A ladder of bounds on the lowest ¹Σ⁺, ³Σ⁺ and ³Π levels of BeHeH⁵⁺ (line with spacings R and 2R, R = 1 bohr)

Two electrons move in the continuum around fixed nuclei: Be, H and He lie on a line in that order, with spacings R and 2R, where R = 1. In atomic units Ĥ = h₁ + h₂ + 1/r₁₂, with h = −∇²/2 − 4/r_Be − 1/r_H − 2/r_He. Energies omit the nuclear repulsion, 4/1 + 2/2 + 8/3 ≈ 7.667. The point group is C∞v, of whose rotations about the z axis only multiples of 45° are used to sort the states. In each of the sectors ¹Σ⁺ (totally symmetric), ³Σ⁺ and ³Π (transforming like x), the levels are E₀ ≤ E₁ ≤ …, with each multiplet counted once. Enclose E₀.

Bounds are rounded outwards (lower ones and ρ down, upper ones up). Percentage gaps come from the printed numbers.

The simplest bound unites the centres. With the hydrogen-like g_A = −∇²/2 − 7/r_A, h = (4/7)g_Be + (1/7)g_H + (2/7)g_He, so dropping the repulsion and filling each g's shells gives at least −49 for singlets (1s²) and −30.625 for triplets (1s 2s). The states of h below −1.55 are counted by the eigenvalues above 1 of its Birman–Schwinger kernel. Expanding that in 1518 Sturmians, with a bound on the rest, shows that eigenvalue number 19 is at most 0.955, so there are only 18: 8×σ + 4×π + δ. Gaussian orbitals |i⟩ approximate those, and 7×σ + 3×π + δ more allow for correlation. Bounds on their residuals prove h ≥ Σ eᵢ|i⟩⟨i| − 1.55(1 − P), where P projects on all 33. These are the main ones used below, with their radius about the centre of charge, their mean inverse distance from each kind of centre (which shows where they sit) and their e:

orbital | √⟨r²⟩ | ⟨1/r_Be⟩ | ⟨1/r_H⟩ | ⟨1/r_He⟩ | e
1σ | 1.07 | 3.99 | 1.03 | 0.34 | −9.682
2σ | 1.07 | 1.02 | 1.58 | 0.61 | −4.368
3σ | 1.98 | 0.48 | 0.68 | 1.85 | −3.792
1π | 1.46 | 1.06 | 0.83 | 0.35 | −3.441
4σ | 2.0 | 1.06 | 0.60 | 0.29 | −3.111
2π | 2.0 | 0.53 | 0.60 | 0.54 | −2.313
5σ | 1.8 | 0.69 | 0.75 | 0.76 | −2.222
3π | 2.9 | 0.52 | 0.49 | 0.29 | −1.806
4π | 2.7 | 0.45 | 0.44 | 0.52 | −1.672

¹Σ⁺ has 15·16/2 (σ⊗σ) + 7·8/2 (π⊗π) + 2·3/2 (δ⊗δ) = 151 configurations. ³Σ⁺ has 15·14/2 (σ⊗σ) + 7·6/2 (π⊗π) + 2·1/2 (δ⊗δ) = 127 configurations. ³Π has 15·7 (σ⊗π) + 7·2 (π⊗δ) = 119 configurations. Without repulsion a configuration has its bare energy, the sum of its e. A state with an electron outside P is only known to lie above −9.682 − 1.55 = −11.232, a ceiling on every bound from these orbitals. Bazley's projection restores part of the repulsion: by Cauchy–Schwarz, 1/r₁₂ is at least the operator that is (Q r₁₂ Q)⁻¹ on a set Q of configurations and 0 elsewhere, so that replacement lowers every level.

Alone in Q, a configuration is lifted by 1/⟨r₁₂⟩, which is less than its true ⟨1/r₁₂⟩, while the others stay at their bare energies. The lowest few are:

sector | configuration | bare | ⟨r₁₂⟩ | bare + 1/⟨r₁₂⟩ | ⟨1/r₁₂⟩
¹Σ⁺ | (1σ)² | −9.682 − 9.682 = −19.364 | 0.5489 | −17.54 | 2.49
¹Σ⁺ | 1σ 2σ | −9.682 − 4.368 = −14.050 | 1.381 | −13.33 | 1.03
¹Σ⁺ | 1σ 3σ | −9.682 − 3.792 = −13.474 | 2.730 | −13.11 | 0.486
¹Σ⁺ | 1σ 4σ | −9.682 − 3.111 = −12.793 | 1.375 | −12.07 | 1.02
³Σ⁺ | 1σ 2σ | −9.682 − 4.368 = −14.050 | 1.442 | −13.36 | 0.854
³Σ⁺ | 1σ 3σ | −9.682 − 3.792 = −13.474 | 2.744 | −13.11 | 0.445
³Σ⁺ | 1σ 4σ | −9.682 − 3.111 = −12.793 | 1.413 | −12.09 | 0.845
³Σ⁺ | 1σ 5σ | −9.682 − 2.222 = −11.904 | 2.133 | −11.44 | 0.621
³Π | 1σ 1π | −9.682 − 3.441 = −13.123 | 1.261 | −12.33 | 0.954
³Π | 1σ 2π | −9.682 − 2.313 = −11.995 | 2.378 | −11.57 | 0.514
³Π | 1σ 3π | −9.682 − 1.806 = −11.488 | 2.484 | −11.09 | 0.503
³Π | 1σ 4π | −9.682 − 1.672 = −11.354 | 2.957 | −11.02 | 0.433

With Q made of all configurations of the lowest orbitals (30 s in all), each sector's first two levels are bounded as follows:

orbitals | size of Q in ¹Σ⁺ | E₀ ≥ | E₁ ≥ | size of Q in ³Σ⁺ | E₀ ≥ | E₁ ≥ | size of Q in ³Π | E₀ ≥ | E₁ ≥
1 | 1 | −17.543 | −14.050 | 0 | −14.050 | −13.474 | 0 | −13.123 | −11.995
2 | 3 | −17.520 | −13.474 | 1 | −13.474 | −13.357 | 0 | −13.123 | −11.995
3 | 6 | −17.512 | −13.344 | 3 | −13.375 | −13.007 | 0 | −13.123 | −11.995
5 | 7 | −17.507 | −13.343 | 3 | −13.375 | −13.007 | 3 | −12.329 | −11.995
8 | 13 | −17.472 | −13.341 | 7 | −13.371 | −13.002 | 8 | −12.316 | −11.554
12 | 25 | −17.459 | −13.335 | 16 | −13.366 | −12.975 | 14 | −12.314 | −11.554
18 | 47 | −17.448 | −13.334 | 34 | −13.365 | −12.972 | 36 | −12.295 | −11.544
26 | 79 | −17.403 | −13.329 | 61 | −13.360 | −12.958 | 72 | −12.268 | −11.528
33 | 151 | −17.189 | −13.312 | 127 | −13.348 | −12.935 | 119 | −12.245 | −11.521

For a normalized ψ of K symmetrized correlated Gaussians, λ = ⟨Ĥ⟩ is an upper bound and r = (Ĥ − λ)ψ is the residual. If λ < ρ ≤ E₁, then (Ĥ − E₀)(Ĥ − ρ) ≥ 0, which gives Temple's E₀ ≥ λ − ‖r‖²/(ρ − λ). Even with half its kinetic energy, h is certified to stay above −19.9. So with T the electrons' kinetic energy and any s > 0, Ĥ + c ≥ (T + s)/2 for c = 39.8 + s/2. Dividing the product by Ĥ + c discounts the residual's short wavelengths, and gives the weighted bound E₀ ≥ λ − μ(ρ + c)/(ρ − λ) for a certified μ ≥ 2⟨r|(T + s)⁻¹|r⟩. Both norms are rounded up far enough to cover the rounding of λ.

¹Σ⁺ has ρ = −13.312, s = 10 and c = 44.8:

K | λ | ‖r‖² | μ | Temple's bound | weighted bound | seconds
2 | −16.679 | 119 | 0.718 | −52.1 | −23.394 | 0.1
4 | −16.928 | 82.9 | 0.208 | −39.9 | −18.740 | 0.2
8 | −17.009 | 41.9 | 0.0435 | −28.4 | −17.380 | 0.4
16 | −17.0249 | 19.1 | 0.00607 | −22.17 | −17.0764 | 0.9
32 | −17.02741 | 7.40 | 0.000589 | −19.02 | −17.03241 | 2.0
64 | −17.027637 | 2.62 | 4.08×10⁻⁵ | −17.733 | −17.027983 | 5.6
128 | −17.0276518 | 1.26 | 2.95×10⁻⁶ | −17.367 | −17.0276768 | 15

In the last row ρ − λ = 3.7156518, so the weighted bound subtracts 2.95×10⁻⁶·31.488/3.7156518 ≤ 0.0000250.

³Σ⁺ has ρ = −12.935, s = 10 and c = 44.8:

K | λ | ‖r‖² | μ | Temple's bound | weighted bound | seconds
4 | −13.022 | 53.9 | 0.216 | −632.6 | −92.136 | 0.2
8 | −13.242 | 48.8 | 0.167 | −172.2 | −30.576 | 0.5
16 | −13.317 | 30.7 | 0.0480 | −93.7 | −17.321 | 1.0
32 | −13.3385 | 14.7 | 0.00837 | −49.8 | −13.9995 | 2.0
64 | −13.3424 | 4.84 | 0.000976 | −25.3 | −13.4188 | 5.1
128 | −13.34284 | 2.21 | 8.32×10⁻⁵ | −18.77 | −13.34935 | 14
256 | −13.342869 | 1.09 | 9.40×10⁻⁶ | −16.02 | −13.343604 | 50

In the last row ρ − λ = 0.407869, so the weighted bound subtracts 9.40×10⁻⁶·31.865/0.407869 ≤ 0.000735.

³Π has ρ = −11.521, s = 10 and c = 44.8 (its Gaussians also reach ³Φ, which Bazley's bound puts above −11.232):

K | λ | ‖r‖² | μ | Temple's bound | weighted bound | seconds
4 | −12.135 | 51.8 | 0.160 | −96.5 | −20.808 | 0.3
8 | −12.205 | 27.1 | 0.0336 | −51.9 | −13.840 | 0.7
16 | −12.229 | 15.7 | 0.00952 | −34.5 | −12.677 | 1.5
32 | −12.2334 | 8.76 | 0.00183 | −24.6 | −12.3189 | 3.4
64 | −12.2341 | 3.51 | 0.000253 | −17.16 | −12.2460 | 8.3
128 | −12.23427 | 1.62 | 4.79×10⁻⁵ | −14.51 | −12.23651 | 24
256 | −12.234286 | 1.30 | 1.53×10⁻⁵ | −14.06 | −12.235000 | 81

In the last row ρ − λ = 0.713286, so the weighted bound subtracts 1.53×10⁻⁵·33.279/0.713286 ≤ 0.000714.

Here are the lower bounds together. In brackets is each one's gap to the best upper bound, relative to the ionization energy (the ion's ground energy, from a separate trial function, less this level's upper bound: −9.681 + 17.027 = 7.346 for ¹Σ⁺, −9.681 + 13.342 = 3.661 for ³Σ⁺, −9.681 + 12.234 = 2.553 for ³Π).

method | ¹Σ⁺ | ³Σ⁺ | ³Π
united centres | −49 (435%) | −30.625 (472%) | −30.625 (720%)
bare | −19.364 (32%) | −14.050 (19%) | −13.123 (35%)
Bazley, one configuration | −17.543 (7.0%) | −13.474 (3.6%) | −12.330 (3.7%)
Bazley, 33 orbitals | −17.189 (2.2%) | −13.348 (0.14%) | −12.245 (0.42%)
Temple | −17.367 (4.6%) | −16.02 (73%) | −14.06 (72%)
weighted | −17.0276768 (0.00034%) | −13.343604 (0.020%) | −12.235000 (0.028%)
E₀ ∈ | [−17.0276768, −17.0276518] | [−13.343604, −13.342869] | [−12.235000, −12.234286]

³Σ⁺ − ¹Σ⁺ is in [3.6840478, 3.6848078], and the first row whose bound on ³Σ⁺ proves that order is "bare". ³Π − ¹Σ⁺ is in [4.7926518, 4.7933908], and the first row whose bound on ³Π proves that order is "bare". Adding at least 7.666 for the centres puts ¹Σ⁺ above −9.362, at least 4.235 above separated ground-state Be²⁺ + He²⁺ + H⁺ (at most −(4 − 5/16)² ≤ −13.597, by a screened 1s² trial function). Adding at least 7.666 for the centres puts ³Σ⁺ above −5.678, at least 4.322 above separated ground-state Be³⁺ + He⁺ + H⁺ (−8 − 2 = −10). The lowest triplet is ³Σ⁺, as the same methods give ³Π ≥ −12.235000 and at least −11.232 in every other sector. The last trial functions have these means, which are not bounds (Σ runs over the electrons, and equivalent centres are averaged):

state | kinetic energy | r₁₂ | 1/r₁₂ | Σ1/r_Be | Σ1/r_H | Σ1/r_He
¹Σ⁺ | 13.585 | 0.622 | 2.179 | 7.341 | 2.078 | 0.675
³Σ⁺ | 9.741 | 2.32 | 0.533 | 4.568 | 1.984 | 1.680
³Π | 9.532 | 1.49 | 0.815 | 4.843 | 1.805 | 0.702